The spatial extent of triplet BeC from density matrices under an energy cap

BeC has a bond of 1.67 Å, with z pointing from Be to C. Ĥ is the Coulomb Hamiltonian of 6 electrons (4 more are frozen) in 8 orbitals: 3σ² 4σ² 1π² of Hartree–Fock (ROHF) in cc-pVTZ, and the 4 virtual combinations closest to the ANO-RCC-MB space. Its rounded integrals define a finite-basis problem, not the continuum one. Energies are in mEh, with totals counted from E(ROHF) = −52.269 Eh. The spin-averaged Fock levels are 3σ −729 (72% on C), 4σ −317 (61% on C), 1π −117 (81% on C), 5σ −4 (71% on Be), 2π 174 (81% on Be) and 6σ 493 (62% on Be). Percentages are uncertified weights of orbitals on atoms and, below, of vectors in excitations i → a of the ROHF determinant (only the largest are listed).

ψ is the lowest of 384 ³A₂ states (in C₂v), and A is the spatial extent, Σr² over the 6 active electrons, about the centre of nuclear charge (in a₀²). Operators are projected on these states. Enclose ⟨A⟩ in ψ by semidefinite programs over the 352 elements of the spin-averaged one- and two-electron density matrices, given the electron number N, the spin S and an upper bound U on the energy. Only the mean of S² is imposed, which is weaker than working in the state of largest S_z. Bounds are rounded outwards. Widths are taken from the printed bounds; other table entries, intermediate steps and diagnostics use unrounded values.

The one-electron matrix of A has the rounded eigenvalues 2.03, 5.13 (×2), 6.56, 8.57, 12.32 (×2), 18.52. Filling the unrounded ones from either end with 4 up spins and 2 down spins gives A₋ = 26 ≤ A ≤ A₊ = 82.6. Shell by shell, ROHF gives 2×3.942 (3σ) + 2×9.520 (4σ) + 2×5.991 (1π) ≈ 38.91. Every state has ⟨O†O⟩ ≥ 0 for O ~ aa (D), a†a† (Q) and a†a (G), and ⟨O†O + OO†⟩ ≥ 0 for aaa (T1) and a†aa (T2). For O ~ a†a that keep its spin and spatial symmetry, the eigenstate ψ also obeys 8 Brillouin equations ⟨[Ĥ, O]⟩ = 0 (B) and, being the lowest, stability, ⟨[O†, [Ĥ, O]]⟩ ≥ 0 (St). So ⟨A⟩ lies between the extremes of A over all density matrices that pass these tests and have ⟨Ĥ⟩ ≤ U; no gap is needed. With U = −103.53, from full CI, verified dual solutions give these intervals, whose widths are in units of 2.45, the distance from ROHF's 38.91 to the uncertified true 41.36:
conditions | largest block | seconds | energy ≥ | ⟨A⟩ | width
D and occupations ≤ 2 | 16 | 0.49 | −1192 | [25.1, 70.3] | 18
DQ | 16 | 0.53 | −669 | [31.7, 60.6] | 12
DQG | 24 | 1.2 | −135 | [37.0, 46.1] | 3.7
DQG + B | 24 | 1.2 | −135 | [38.5, 44.6] | 2.5
DQG + T1 + T2 | 160 | 24 | −112.7 | [39.0, 43.7] | 1.9
DQG + T1 + T2 + B | 160 | 24 | −112.7 | [40.0, 42.8] | 1.1

B removes 33% of the DQG width. It cannot raise the energy bound, since the relaxed set is closed under orbital rotations. T1 and T2 take the distance from that bound to U from 31.47 to 9.17, for which a square-root law predicts a width of 9.1×√(9.17/31.47) ≈ 4.9; it is 4.7. Keeping occupations between 0 and 2, DQG + B gives [36.8, 46.4] without D, [37.0, 45.9] without Q and [34.9, 59.2] without G.

On states of this N and S, with the squares O†O sorted by O's spin, the DQG certificates read, with rounded multipliers, A − 37.0 ⪰ 0.0729(U − Ĥ) + squares, whose mean in ψ includes 39% from singlet G, 23% from triplet G and 20% from triplet D; and 46.1 − A ⪰ 0.0688(U − Ĥ) + squares, whose mean in ψ includes 54% from singlet G, 17% from triplet G and 12% from singlet D. DQG's extreme one-electron density matrices (uncertified) differ most in:
element | of A | at the minimum | in ψ | at the maximum
4σ–5σ | 4.96 | −0.222 | 0.102 | 0.210
5σ | 13.75 | 0.194 | 0.396 | 0.621
4σ–6σ | 2.09 | −0.038 | 0.091 | 0.170
1π (one orbital) | 5.99 | 1.029 | 0.982 | 0.877
The minimum has |⟨[Ĥ, O]⟩| = 170 for the rotation of 4σ into 5σ, and a violated doublet T2 condition, led by a†(5σ) a(4σ) a(5σ). The maximum has |⟨[Ĥ, O]⟩| = 170 for the rotation of 4σ into 5σ, and a violated doublet T2 condition, led by a†(1π) a(5σ) a(4σ).

Looser caps give these intervals, beside the extremes over genuine states under the same cap:
cap U | all ³A₂ states (uncertified) | DQG | DQG + B | DQG + B + St
none | – | [26.0, 83.2] | [31.7, 81.9] | [33.8, 63.4]
0 (ROHF) | [33.4, 48.6] | [32.4, 50.9] | [35.1, 48.2] | [35.1, 48.2]
−94.1 (CISD) | [39.0, 43.5] | [36.4, 46.7] | [38.0, 45.0] | [38.0, 45.0]
−103.53 (full CI) | [41.317, 41.405] | [37.0, 46.1] | [38.5, 44.6] | [38.5, 44.6]

With no cap, B and St leave 52% of DQG's interval, and B alone 88%. The ROHF value, 38.91, is first excluded by DQG + T1 + T2, and DQG + T1 + T2 + B proves that correlation in this space raises ⟨A⟩ by 1.0 to 3.9 a₀².